Bazley's bounds for two charged anyons with statistics parameter 2/3 in a trap

Two anyons in a plane gain the phase exp(iπα), α = 2/3, on exchange, and their wavefunction vanishes at contact. They have H = ½(p₁² + p₂² + r₁² + r₂²) + V in oscillator units, with V = 5/r at distance r. E is the second level with relative angular momentum α and an unexcited centre of mass.

Bounds are rounded outwards (lower ones down, upper ones up). Gaps and other percentages come from the printed numbers.

Write the state as f(r) times the free r^(2/3) exp(−r²/4). On f, H = 8/3 + K + V, and means ⟨…⟩ have the weight r^(7/3) exp(−r²/2). Here Krᵏ = k rᵏ − k(k + 4/3) rᵏ⁻², so Kr² = −20/3 + 2r² and Kr⁴ = −(64/3)r² + 4r⁴. ⟨Krᵏ⟩ = 0 and ⟨r⟩ = μ = √2 Γ(13/6)/Γ(5/3) ≈ 1.695560 give ⟨r⁻¹⟩ = (3/7)μ, ⟨r²⟩ = 10/3, ⟨r³⟩ = (13/3)μ, ⟨r⁴⟩ = 160/9, ⟨r⁵⟩ = (247/9)μ, ⟨r⁶⟩ = 3520/27, ⟨r⁷⟩ = (6175/27)μ, ⟨r⁸⟩ = 98560/81 and ⟨r⁹⟩ = (191425/81)μ.

K has eigenfunctions f₀ = 1, f₁ = 1 − (3/10)r² and f₂ = 1 − (3/5)r² + (9/160)r⁴, at 0, 2 and 4, and ⟨f₁²⟩ = ⟨1 − (3/5)r² + (9/100)r⁴⟩ = 1 − 2 + 8/5 = 3/5 and ⟨f₂²⟩ = ⟨1 − (6/5)r² + (189/400)r⁴ − (27/400)r⁶ + (81/25600)r⁸⟩ = 1 − 4 + 42/5 − 44/5 + 77/20 = 9/20. If P projects on the first n, Schwarz's inequality gives Bazley's V ≥ P(PV⁻¹P)⁻¹P. K plus this smaller operator is an n × n matrix with all other levels untouched, so its levels are lower bounds. V⁻¹ = r/5 needs
⟨f₀|r|f₀⟩ = ⟨r⟩ = μ
⟨f₀|r|f₁⟩ = ⟨r − (3/10)r³⟩ = μ − (13/10)μ = −(3/10)μ
⟨f₁|r|f₁⟩ = ⟨r − (3/5)r³ + (9/100)r⁵⟩ = μ − (13/5)μ + (247/100)μ = (87/100)μ
⟨f₀|r|f₂⟩ = ⟨r − (3/5)r³ + (9/160)r⁵⟩ = μ − (13/5)μ + (247/160)μ = −(9/160)μ
⟨f₁|r|f₂⟩ = ⟨r − (9/10)r³ + (189/800)r⁵ − (27/1600)r⁷⟩ = μ − (39/10)μ + (5187/800)μ − (247/64)μ = −(441/1600)μ
⟨f₂|r|f₂⟩ = ⟨r − (6/5)r³ + (189/400)r⁵ − (27/400)r⁷ + (81/25600)r⁹⟩ = μ − (26/5)μ + (5187/400)μ − (247/16)μ + (7657/1024)μ = (20673/25600)μ.
Normalized, V⁻¹ ≈ [[0.3391, −0.1313, −0.02844], [−0.1313, 0.4917, −0.1799], [−0.02844, −0.1799, 0.6085]], which is inverted before rounding.
For n = 2, inverting and adding K gives [[3.28913, 0.87854], [0.87854, 4.26837]], with second eigenvalue 3.77875 + √(0.48962² + 0.87854²) ≈ 4.785. Merging all its eigenvalues, 2.773 and 4.785, with the untouched 4, 6, … leaves E − 8/3 ≥ 4.000.
For n = 3, inverting and adding K gives [[3.410, 1.087, 0.481], [1.087, 4.627, 0.827], [0.481, 0.827, 5.910]], with second eigenvalue 4.577 < 6, so E − 8/3 ≥ 4.577.

From above, ⟨1/r − (3/10)r⟩ = (3/7)μ − (3/10)μ = (9/70)μ and ⟨1/r − (3/5)r + (9/100)r³⟩ = (3/7)μ − (3/5)μ + (39/100)μ = (153/700)μ give the Ritz matrix [[3.6333, 1.4072], [1.4072, 5.0883]], with second eigenvalue 4.3608 + √(0.7275² + 1.4072²) ≈ 5.945. Here are the bounds on E − 8/3, with gaps relative to V's shift of this level, about 2.58.
n | lower | upper | gap
2 | 4.000 | 5.945 | 75%
3 | 4.577 | 4.592 | 0.58%
4 | 4.577 | 4.590 | 0.50%
8 | 4.5805 | 4.5855 | 0.19%
16 | 4.5823 | 4.5843 | 0.078%
32 | 4.58317 | 4.58389 | 0.028%
The last step divides the gap by 0.078/0.028 ≈ 2.8 ≈ 2^1.5, and 82% of the rest is the lower bound's, measured from the middle of the final enclosure. Even functions miss the cusp f′(0)/f(0) = 15/7. Inner projections and Rayleigh–Ritz on 8 powers of r, odd ones included (30 ms), give 4.58375741641 ≤ E − 8/3 ≤ 4.58375741646. Altogether 7.25042408307 ≤ E ≤ 7.25042408313.